Is there a gap in a qubit chain with the moves 001 ↔ 010 and 011 ↔ 101 ↔ 110?

Each site of an infinite chain has the states |0⟩, |1⟩, and H = Σhᵢ, where hᵢ acts on 3 consecutive sites as P₁ + P₂ + 2P₃, with orthogonal projectors on
P₁: 2|001⟩ + |010⟩
P₂: 2|011⟩ − 3|101⟩ + |110⟩
P₃: the span of |100⟩, |111⟩
Bound Δ, the infimum of the positive spectrum over all finite defects and domain walls between zero-energy states.

All bounds are rounded outwards (lower ones down, upper ones up). The percentage width comes from the printed bounds, as does the percentage after “at least”, which is rounded down.

The moves conserve the count N(1). Up to period 3, the repeating pattern on which no term acts is 0.

Upper bounds. H maps a finite defect in such patterns only to other shapes and positions of it, and any positive level among these is at least Δ (z is the Bloch phase per step, tried at ±1). A search of hundreds of defects for low levels gave this example:
- …000 1 000… only hops, in steps of 1. On it 5H = 15 + 2z + 2z⁻¹. At z = −1 this is 11/5.

On 4 sites, h₁+h₂ splits the strings on which it acts into connected classes:
0001 0010 0100: [[4,2,0], [2,5,2], [0,2,11]]/5, characteristic polynomial 25x³ − 100x² + 111x − 32, eigenvalues 0.451, 1.22, 2.33
0011 0101 0110 1001 1010 1100: [[76,−2,10,0,0,0], [−2,59,−15,0,0,0], [10,−15,25,0,−30,10], [0,0,0,196,28,0], [0,0,−30,28,59,−15], [0,0,10,0,−15,145]]/70, eigenvalues 0.0369, 0.811, 0.977, 1.16, …
0111 1011 1101 1110: [[32,−6,2,0], [−6,13,−9,2], [2,−9,10,−3], [0,2,−3,29]]/14, characteristic polynomial 196x⁴ − 1176x³ + 2327x² − 1608x + 196, eigenvalues 0.153, 1.23, 2.12, 2.50
1000: 2
1111: 4

On 5 sites, h₁+h₂+h₃ has these classes:
00001 00010 00100 01000: [[4,2,0,0], [2,5,2,0], [0,2,15,2], [0,0,2,11]]/5, characteristic polynomial 25x⁴ − 175x³ + 407x² − 361x + 96, eigenvalues 0.462, 1.25, 2.06, 3.23
the 10 strings connected to 00011: eigenvalues 0.910, 0.954, 1.18, 1.65, …
the 10 strings connected to 00111: eigenvalues 0.219, 0.346, 1.18, 1.53, …
01111 10111 11011 11101 11110: [[60,−6,2,0,0], [−6,41,−9,2,0], [2,−9,14,−9,2], [0,2,−9,38,−3], [0,0,2,−3,57]]/14, eigenvalues 0.641, 2.60, 3.18, 4.12, …
10000: 2
11111: 6

A short certificate, checked exactly, is M = 0.3{h₁,h₂} + 0.4{h₂,h₃} + 0.25{h₃,h₄} + 0.05{h₄,h₅} + 0.5{h₁,h₃} + 0.1{h₂,h₄} + 0.4{h₃,h₅} + 0.5{h₁,h₄} + 0.5{h₂,h₅} + {h₁,h₅} + ΣᵢΣ_P aᵢ(P) g(P) Pᵢ ≥ 0, where h = Σg(P) P:
projector | g | a₁, a₂, a₃, a₄, a₅ | g − Σa
P₁ | 1 | −0.2, 0.1, 0, 0.1, 0.01 | 0.99
P₂ | 1 | −0.25, 0.05, 0.05, 0.25, −0.09 | 0.99
P₃ | 2 | 0.01, 0.6, 0.4, 0.2, −0.2 | 0.99
The anticommutators have total weight 1 at each distance up to 4, as in H², and farther terms commute and have products ≥ 0. So the translates of M add up to at most H² − 0.99H, and Δ ≥ 0.99.

Lower bounds. Let εₘ be the least nonzero level of m consecutive terms with open ends. Terms more than 2 apart commute, so their products are ≥ 0, and ‖h‖ ≤ 2. Squaring the block and adding its translates, as Knabe did, then gives Δ ≥ (mεₘ − 2² × 2)/(m − 2), which no length below makes positive. More flexibly, a semidefinite program makes Σᵢⱼhᵢhⱼ/(m − |i − j|) − γΣhᵢ/m + Y⊗1 − 1⊗Y ≥ 0 on the block, where Y acts on the excited states of m − 1 terms, within each class of strings that they connect. Over all translates Y cancels and only distant products are missing, so H² ≥ γH and Δ ≥ γ.
m | largest matrix | εₘ ≥ | in the class of | unknowns in Y | γ | seconds
3 | 10 | 0.2193 | 00111 | 39 | 0.0616 | 0.03
4 | 20 | 0.4189 | 000111 | 137 | 0.657 | 0.05
5 | 35 | 0.4619 | 0000001 | 488 | 1.32 | 0.1
6 | 70 | 0.4619 | 00000001 | 1773 | 1.69 | 1
7 | 126 | 0.4619 | 000000001 | 6555 | 1.90 | 33
8 | 252 | 0.4619 | 0000000001 | – | not run | 0.09

What mattered at m = 6. Each version of that inequality is limited by a worst block state (uncertified), whose products at distance 0, 1, … add up to about the best γ, in units of its energy. With Y = 0 it has ≈0, ≈0, ≈0, 1, 60, 39% of its energy on successive terms, whereas Y forces equal shares.
version | % of its energy in the leading parts of h | products by distance | γ
Y = 0 | P₁: 96, P₃: 4 | 1.043, −0.771, 0.093, ≈0, ≈0, ≈0 | 0.365
no products beyond distance 2 | P₂: 65, P₁: 18, P₃: 17 | 1.165, −0.475, −0.441 | 0.249
full | P₂: 59, P₃: 29, P₁: 12 | 1.296, −0.513, −0.289, 0.516, 0.529, 0.158 | 1.69

So 1.90 ≤ Δ ≤ 11/5, a width of 14% of the upper bound. The level ε₈ ≤ 0.4620, with ≈0, ≈0, ≈0, ≈0, ≈0, 2, 60, 38% of its energy on successive terms, lies at least 75% below Δ: the ends put it inside the bulk gap.